Two electrons in BH₂⁵⁺, with neighbouring nuclei 0.8 bohr apart

Nuclei of charges 1, 5 and 1 are fixed in that order on a line, 0.8 bohr apart. In atomic units and in the continuum, an electron has h = −∇²/2 − Σ Zₖ/rₖ. Bound the lowest level E of H = h₁ + h₂ + 1/r₁₂.

Final and intermediate bounds are rounded outwards (lower ones down, upper ones up). Gaps come from the printed bounds.

1. The united atom. Sharing the kinetic energy and the repulsion as 1/7, 5/7, 1/7 makes H an average of ions of charge 7. Their bare ground state has ⟨r₁₂⟩ = 5/16, so Bazley's projection gives E ≥ −49 + min(16/5, 147/8) = −45.8.

2. The two lowest levels e₁ and e₂ of h. With K = (κ² − ∇²)/2, each 1/rₖ is K/κ on e^(−κrₖ) and at most K/(2κ) on its K-orthogonal complement (Coulomb Sturmians). In K's inner product their normalized overlap is S = (1 + κd)e^(−κd) at distance d. So h's nth level is at least −κ²/2 if Σ Zₖ + λₙ ≤ 2κ, where λₙ is the nth largest eigenvalue of SₖₗZₗ.
At κ = 6.02, S is at most 0.0472 (d = 0.8) and 0.0007 (d = 1.6), and λ₁ is at most the largest row sum with the weights 0.059, 1, 0.059:
nuclei 1 and 3: 1 + (5·0.0472 + 0.059·0.0007)/0.059 ≤ 5.001
nucleus 2: 5 + 0.118·0.0472 ≤ 5.006
As 7 + 5.006 ≤ 2·6.02, e₁ ≥ −6.02²/2 ≥ −18.13.
At κ = 4.01, S, rounded up by less than 0.001, is 0.171 and 0.013, and by interlacing λ₂ is at most the largest absolute row sum after removing nucleus 2:
nuclei 1 and 3: 1 + 0.013 = 1.013
As 7 + 1.013 ≤ 2·4.01, e₂ ≥ −8.05. Without repulsion, E ≥ −2·18.13 = −36.26.

3. Projecting on the unknown orbital. With Δ = e₂ − e₁, the dipole sum rule limits each coordinate's variance in h's ground state to 1/(2Δ), so ⟨r₁₂⟩ ≤ √(3/Δ) for two electrons in it. Bazley's bound 2e₁ + min(√(Δ/3), Δ) rises with both levels, so their lower bounds may stand in.
E ≥ −2·18.13 + min(√(10.08/3), 10.08) ≥ −34.43.

4. A trial state. Put both electrons in e^(−s) at nucleus 2, with s = 4.7r. Its kinetic energy is (1/2)·4.7², its self-repulsion is (5/8)·4.7, and its potential is 4.7·v(s), with v = 1/s − (1/s + 1)e^(−2s).
Charge 5 at the centre: v = 1.
Charge 2 at distance 0.8: s = 3.76 and v ≥ 0.26527.
So E ≤ 4.7² − 9.4·(5 + 2·0.26527) + (5/8)·4.7 ≤ −26.95.

Result: −34.43 ≤ E ≤ −26.95. Relative to the trial state's total binding, 26.95, the gaps are 69.9% (united atom), 34.5% (no repulsion) and 27.8% (sum rule). A Gaussian basis gives e₁ ≈ −15.00 and e₂ ≈ −5.84 (uncertified), with which step 3 would give −28.25. Every triplet lies above −18.13 − 8.05 = −26.18, so at least 0.77 above E.

Second case. Nuclei of charges 1, 5 and 1 are fixed in that order on a line, 1.4 bohr apart.

1. The united atom. As in the last case.

2. The two lowest levels e₁ and e₂ of h.
At κ = 6.01, S is at most 0.0021 (d = 1.4) and 0.0001 (d = 2.8), and λ₁ is at most the largest row sum with the weights 0.01, 1, 0.01:
nuclei 1 and 3: 1 + (5·0.0021 + 0.01·0.0001)/0.01 ≤ 2.051
nucleus 2: 5 + 0.02·0.0021 ≤ 5.001
As 7 + 5.001 ≤ 2·6.01, e₁ ≥ −6.01²/2 ≥ −18.07.
At κ = 4.01, S, rounded up by less than 0.001, is 0.025 and 0.001, and by interlacing λ₂ is at most the largest absolute row sum after removing nucleus 2:
nuclei 1 and 3: 1 + 0.001 = 1.001
As 7 + 1.001 ≤ 2·4.01, e₂ ≥ −8.05. Without repulsion, E ≥ −2·18.07 = −36.14.

3. Projecting on the unknown orbital.
E ≥ −2·18.07 + min(√(10.02/3), 10.02) ≥ −34.32.

4. A trial state. Put both electrons in e^(−s) at nucleus 2, with s = 4.7r. Its kinetic energy is (1/2)·4.7², its self-repulsion is (5/8)·4.7, and its potential is 4.7·v(s), with v = 1/s − (1/s + 1)e^(−2s).
Charge 5 at the centre: v = 1.
Charge 2 at distance 1.4: s = 6.58 and v ≥ 0.15197.
So E ≤ 4.7² − 9.4·(5 + 2·0.15197) + (5/8)·4.7 ≤ −24.82.

Result: −34.32 ≤ E ≤ −24.82. Relative to the trial state's total binding, 24.82, the gaps are 84.5% (united atom), 45.6% (no repulsion) and 38.3% (sum rule). A Gaussian basis gives e₁ ≈ −13.93 and e₂ ≈ −4.84 (uncertified), with which step 3 would give −26.12.

Third case. Nuclei of charges 1, 5 and 1 are fixed in that order on a line, 2 bohr apart.

1. The united atom. As in the last case.

2. The two lowest levels e₁ and e₂ of h.
At κ = 6.01, S is at most 0.0001 (d = 2) and 0.0001 (d = 4), and λ₁ is at most the largest row sum with the weights 0.01, 1, 0.01:
nuclei 1 and 3: 1 + (5·0.0001 + 0.01·0.0001)/0.01 ≤ 1.051
nucleus 2: 5 + 0.02·0.0001 ≤ 5.001
As 7 + 5.001 ≤ 2·6.01, e₁ ≥ −6.01²/2 ≥ −18.07.
At κ = 4.01, S, rounded up by less than 0.001, is 0.003 and 0.001, and by interlacing λ₂ is at most the largest absolute row sum after removing nucleus 2:
nuclei 1 and 3: 1 + 0.001 = 1.001
As 7 + 1.001 ≤ 2·4.01, e₂ ≥ −8.05. Without repulsion, E ≥ −2·18.07 = −36.14.

3. Projecting on the unknown orbital. As in the last case.

4. A trial state. Put both electrons in e^(−s) at nucleus 2, with s = 4.7r. Its kinetic energy is (1/2)·4.7², its self-repulsion is (5/8)·4.7, and its potential is 4.7·v(s), with v = 1/s − (1/s + 1)e^(−2s).
Charge 5 at the centre: v = 1.
Charge 2 at distance 2: s = 9.4 and v ≥ 0.10638.
So E ≤ 4.7² − 9.4·(5 + 2·0.10638) + (5/8)·4.7 ≤ −23.97.

Result: −34.32 ≤ E ≤ −23.97. Relative to the trial state's total binding, 23.97, the gaps are 91.1% (united atom), 50.8% (no repulsion) and 43.2% (sum rule). A Gaussian basis gives e₁ ≈ −13.50 and e₂ ≈ −4.26 (uncertified), with which step 3 would give −25.25.